Stark shift of ethyl azide at 30 kV/cm

Treat ethyl azide (SMILES CCN=[N+]=[N-]), with the dihedral C–C–N–N near 75°, as a rigid rotor with principal axes a, b and c, ignoring nuclear spin and any torsion or inversion (whose tunnelling can average away a component of a real dipole). Its calculated dipole (B3LYP/def2-SVPD) is 2.43 D along the a axis, 0.08 D along the b axis and 0.71 D along the c axis. With no angular momentum about the field, a state is a function of the field's direction n = (x, y, z) in the frame (a, b, c). In GHz, with its rounded rotational constants, a coupling of 0.5034 per D·kV/cm and L = −i n×∇ on the unit sphere,

H = 14.2 L_x² + 3.21 L_y² + 2.83 L_z² − 36.7x − 1.2y − 10.7z.

Bound its lowest eigenvalue E, and how well 30 kV/cm orients the dipole. All claims are about this model, not about experiment.

Bounds, including derived ones and any figure marked "at least", are rounded outwards (lower ones down, upper ones up), and the field term's minimum is rounded down. Gaps and percentages come from the printed bounds.

The field term alone gives E ≥ −38.2469. To use the kinetic energy, take Barta's bound E ≥ min Hψ/ψ with ψ = exp(k·n). The linear part of this local energy is (6.04k_x − 36.7)x + (17.03k_y − 1.2)y + (17.41k_z − 10.7)z, and the rest is −14.2(n×k)_x² − 3.21(n×k)_y² − 2.83(n×k)_z². Cancelling the linear part, with k ≈ (6.08, 0.0705, 0.615), proves E ≥ −119.9, worse than before. The better choice k = (2.13, 0.042, 0.374) has

Hψ/ψ ≈ −23.8348x − 0.4847y − 4.1887z − 0.454x² + 0.5063xy + 5.1143xz − 14.8257y² + 0.4461yz − 14.5885z².

Add 15.142(x² + y² + z² − 1), which is zero, and complete the squares:

14.69(x + 0.01724y + 0.1741z − 0.8114)² + 0.312(y + 0.5737z − 0.1185)² + 0.005629(z + 0.2957)² − 24.8163.

Done in exact fractions, this gives E ≥ −24.817.

From above, k = (2.4, 0.05, 0.4) has |⟨n⟩| = coth 2|k| − 1/(2|k|) = 0.7946631, with |k| = 2.433619, and energy (0.7946631/2.433619)(3.02·2.4² + 8.515·0.05² + 8.705·0.4² − 36.7·2.4 − 1.2·0.05 − 10.7·0.4). Hence E ≤ −24.036.

For a convergent ladder, keep the spherical harmonics up to J, and within the rest replace the field term by its minimum, about −38.2469. That lowers H and leaves only shell J + 1 coupled; higher shells lie above 2.83(J + 2)(J + 3) − 38.2469. At J = 0 the coupled levels solve E = −36.7²/[3(−32.21 − E)] − 1.2²/[3(−21.22 − E)] − 10.7²/[3(−20.84 − E)], and the bound is the least of all these.

J | lower | Ritz (upper) | gap/|E| | time
0 | −44 | 0 | 183% | 6 ms
1 | −35 | −18 | 71% | 7 ms
2 | −25.5 | −23.3 | 9.1% | 6 ms
3 | −24.14 | −24.02 | 0.50% | 7 ms
4 | −24.0836 | −24.0802 | 0.014% | 8 ms
5 | −24.082513 | −24.082453 | 0.00025% | 10 ms
6 | −24.082499 | −24.082497 | 8.3×10⁻⁶% | 10 ms

So the exponentials miss E by 3.0% from below and 0.19% from above, and the ladder passes them at J = 3 and J = 4. Second-order perturbation theory, −(36.7²/6.04 + 1.2²/17.03 + 10.7²/17.41)/3 = −76.6, is too low by at least 52. Harmonic libration about the field, with quanta 15.65 and 16.91, gives half their sum less 38.2469, or −21.97, too high by at least 2.1. Taken alone, the dipole along a gives [−23.369, −23.368], the dipole along b gives [−0.028156, −0.028155] and the dipole along c gives [−2.0387, −2.0386]; their sum is too low by at least 1.3.

E is concave in the field, and its slope against the relative field is −√(36.7² + 1.2² + 10.7²)⟨cos⟩, for the angle between dipole and field. At 29.7 and 30.3 kV/cm it is at least −23.78088 and −24.38452, against at most −24.08249 midway. So (−23.78088 + 24.08249)/0.01 ≤ √(36.7² + 1.2² + 10.7²)⟨cos⟩ ≤ (−24.08249 + 24.38452)/0.01, and for ethyl azide ⟨cos⟩ lies in [0.7885, 0.7897]. The last Ritz state has ⟨n⟩ = (0.784, 0.015, 0.131), uncertified, for a dipole along (0.96, 0.031, 0.28). The next eigenvalue of this H, 6.04 above E without a field, lies in [−0.935610, −0.935570] by the last row's matrices, which is 23.1468 to 23.1470 above it.

Gaps and ratios use the printed bounds unless stated. Intermediate decimals and uncertified values are each rounded from full precision. The comparisons with E use the table's best bounds, which are tighter than the worked exponentials'.